Is there a complete gap above band 2 of a hexagonal lattice with space group P6₃cm?

An atom in the infinite continuum has H = −∇² + V with

V = −1.5 [cos x + cos y + cos(x − y)] sin 2z + 2 [sin(2x − y) − sin(x − 2y) − sin(x + y)] sin z.

The coordinates are the phases bᵢ·r of the cell's reciprocal basis, so ∇² = ∂x² + ∂x∂y + ∂y² + 0.5∂z², with energies in units of ħ²b₁²/2m. Reciprocal vectors G = (h, j, l) have integer entries, and |G|² = h² + hj + j² + 0.5l². Bound Δ = min E₃(k) − max E₂(k), over the whole Brillouin zone of the primitive cell.

Bounds are rounded outwards (lower ones down, upper ones up), and squared distances are rounded up. Percentages and bounds on Δ come from the printed numbers, unless marked “before rounding” or “by slope”.

Term by term V ≥ −(1.5×3 + 2×3) = −10.5, and subdividing the cell proves V ≥ v = −5.2. Treated as separate oscillators (uncertified), the wells give no gap above band 2, to the digits shown.

well at (in units of π) | per primitive cell | V | curvatures κ | quanta √(2κ) | lowest level
(0, 2/3, 1/2) | 6 | −5.20 | 1.09, 7.79, 9.30 | 1.48, 3.95, 4.31 | −0.33
(0, 0, 1/4) | 2 | −4.50 | 2.25, 2.25, 9.00 | 2.12, 2.12, 4.24 | −0.26
(2/3, 4/3, 3/4) | 4 | −2.25 | 1.13, 1.13, 4.50 | 1.50, 1.50, 3.00 | 0.75

Symmetry and time reversal leave 1/24 of the zone, a polyhedron with corners Γ = (0, 0, 0), A = (0, 0, 1/2), M = (1/2, 0, 0), K = (1/3, 1/3, 0), L = (1/2, 0, 1/2) and H = (1/3, 1/3, 1/2), where |k|² ≤ 11/24. Plane waves up to a cutoff give upper bounds. On the rest H(k) ≥ d(G) = (|G| − |k|max)² − 5.2. If every d exceeds −0.8, subtracting Σ V|G⟩⟨G|V/(d + 0.8) over them (Schur) gives a lower matrix, whose levels below −0.8 are lower bounds at every k. Where a coarse search puts the edges, the two matrices give:

G² up to | waves | least d | E₂ at K | E₃ at M
2 | 23 | (√3 − 0.677)² − 5.2 ≈ −4.1 | ≤ −0.258, no lower bound | ≤ −0.079, no lower bound
4.5 | 73 | (√5 − 0.677)² − 5.2 ≈ −2.8 | ≤ −0.734, no lower bound | ≤ −0.719, no lower bound
7.5 | 157 | (√8 − 0.677)² − 5.2 ≈ −0.6 | [−5.652, −1.105] | [−2.433, −0.993]
11.5 | 273 | (√12 − 0.677)² − 5.2 ≈ 2.6 | [−1.285, −1.197] | [−1.162, −1.061]
16 | 443 | (√16.5 − 0.677)² − 5.2 ≈ 6.3 | [−1.236, −1.221] | [−1.102, −1.089]

With 443 waves, the symmetry points and corners show that Δ ≤ −1.089 + 1.236 = 0.147:

k | levels for V = 0 | lower bands, roughly | E₂ | E₃
Γ | 0, 1/2 (×2) | −1.36 | [−1.265, −1.256] | [−0.965, −0.950]
A | 1/8 (×2), 9/8 (×14) | −1.31 | [−1.323, −1.314] | [−0.962, −0.947]
M | 1/4 (×2), 3/4 (×6) | −1.30 | [−1.239, −1.226] | [−1.102, −1.089]
K | 1/3 (×3) | −1.29 | [−1.236, −1.221] | [−1.074, −1.059]
L | 3/8 (×4) | −1.26 | [−1.277, −1.262] | [−1.060, −1.044]
H | 11/24 (×6) | −1.26 | [−1.270, −1.254] | [−1.039, −1.021]

In between, use that H(k) − |k|² is affine in k. Cut the domain into eight cells and freeze the two lowest states of each centre. Their top Ritz value is at least E₂ and convex in k, so the corners prove E₂ ≤ −1.145:

corners (worst 6 cells) | top Ritz value there
Γ, M, L, (1/6, 1/6, 1/4) | −1.145, −1.156, −1.167, −1.238
(1/6, 1/6, 1/4), M, L, H | −1.210, −1.148, −1.227, −1.196
Γ, M, (1/6, 1/6, 0), (1/6, 1/6, 1/4) | −1.195, −1.150, −1.232, −1.224
(1/6, 1/6, 1/4), M, K, H | −1.207, −1.167, −1.179, −1.180
(1/6, 1/6, 1/4), A, L, H | −1.231, −1.217, −1.207, −1.169
(1/6, 1/6, 0), M, K, (1/6, 1/6, 1/4) | −1.219, −1.186, −1.176, −1.210

For E₃, cut the domain afresh, and in each cell add to the lower matrix a large multiple of the projector on the centre's two lowest states. That has rank two, so the least eigenvalue μ is still at most E₃. For any point c, μ − |k − c|² is concave in k, so its least value at the corners bounds the whole cell. With rounded entries this gives E₃ ≥ −1.155:

corners (worst 6 cells) | μ there | c | squared distance to c | least difference
Γ, M, (1/4, 0, 1/4), (1/6, 1/6, 1/4) | −0.981, −1.146, −1.028, −1.038 | (0.41, 0, 0) | 0.169, 0.009, 0.057, 0.078 | −1.155
Γ, M, (1/6, 1/6, 0), (1/6, 1/6, 1/4) | −0.982, −1.146, −1.044, −1.037 | (0.41, 0, 0) | 0.169, 0.009, 0.047, 0.078 | −1.155
Γ, A, L, (1/6, 1/6, 1/4) | −0.974, −0.972, −1.115, −1.040 | (0.34, 0, 0.34) | 0.174, 0.129, 0.039, 0.033 | −1.154
(1/6, 1/6, 1/4), M, L, H | −1.060, −1.107, −1.064, −1.059 | (0.44, 0.13, 0.19) | 0.068, 0.031, 0.061, 0.080 | −1.139
(1/6, 1/6, 1/4), M, K, H | −1.066, −1.107, −1.086, −1.050 | (0.44, 0.12, 0.18) | 0.067, 0.027, 0.051, 0.086 | −1.137
(1/6, 1/6, 0), M, K, (1/6, 1/6, 1/4) | −1.053, −1.119, −1.104, −1.045 | (0.42, 0.14, 0.01) | 0.059, 0.015, 0.029, 0.087 | −1.134

Conversely, E₂ ≥ −1.236 at K and E₃ ≤ −1.089 at M, so Δ ≤ 0.147. The slack is the distance to that, as a share of its size. Now bisect the worst cell repeatedly, each half keeping its parent's bound if that is better. Here the corner values and distances aren't rounded. For comparison, the last column uses only that √(E + 5.2) has slope at most 1 in k, with at least as many cells.

cells | max E₂ ≤ | min E₃ ≥ | Δ ≥ | slack | time | Δ ≥, by slope
3 + 3 | −1.080 | −1.175 | −0.095 | 165% | 1.9 s | −3.211
8 + 8 | −1.145 | −1.153 | −0.008 | 105% | 6.9 s | −2.483
40 + 40 | −1.198 | −1.109 | 0.089 | 39% | 34 s | −1.365
200 + 40 | −1.220 | −1.109 | 0.111 | 24% | 56 s | −0.638

So 0.111 ≤ Δ ≤ 0.147, and the gap is complete. Before rounding, the cutoff's uncertainty in the two levels behind the upper bound makes up 76% of this interval. The cells that could still hold the edges are too spread out to locate them.

The same proof at other depths gives:

V scaled by | max E₂ | min E₃ | Δ
0.25 | [0.421, 0.424] | [0.243, 0.245] | [−0.181, −0.176]
0.5 | [0.000, 0.011] | [−0.057, −0.042] | [−0.068, −0.042]
0.75 | [−0.565, −0.559] | [−0.523, −0.518] | [0.036, 0.047]
1 | [−1.236, −1.220] | [−1.109, −1.089] | [0.111, 0.147]

The gap opens between 0.5 and 0.75 times this depth.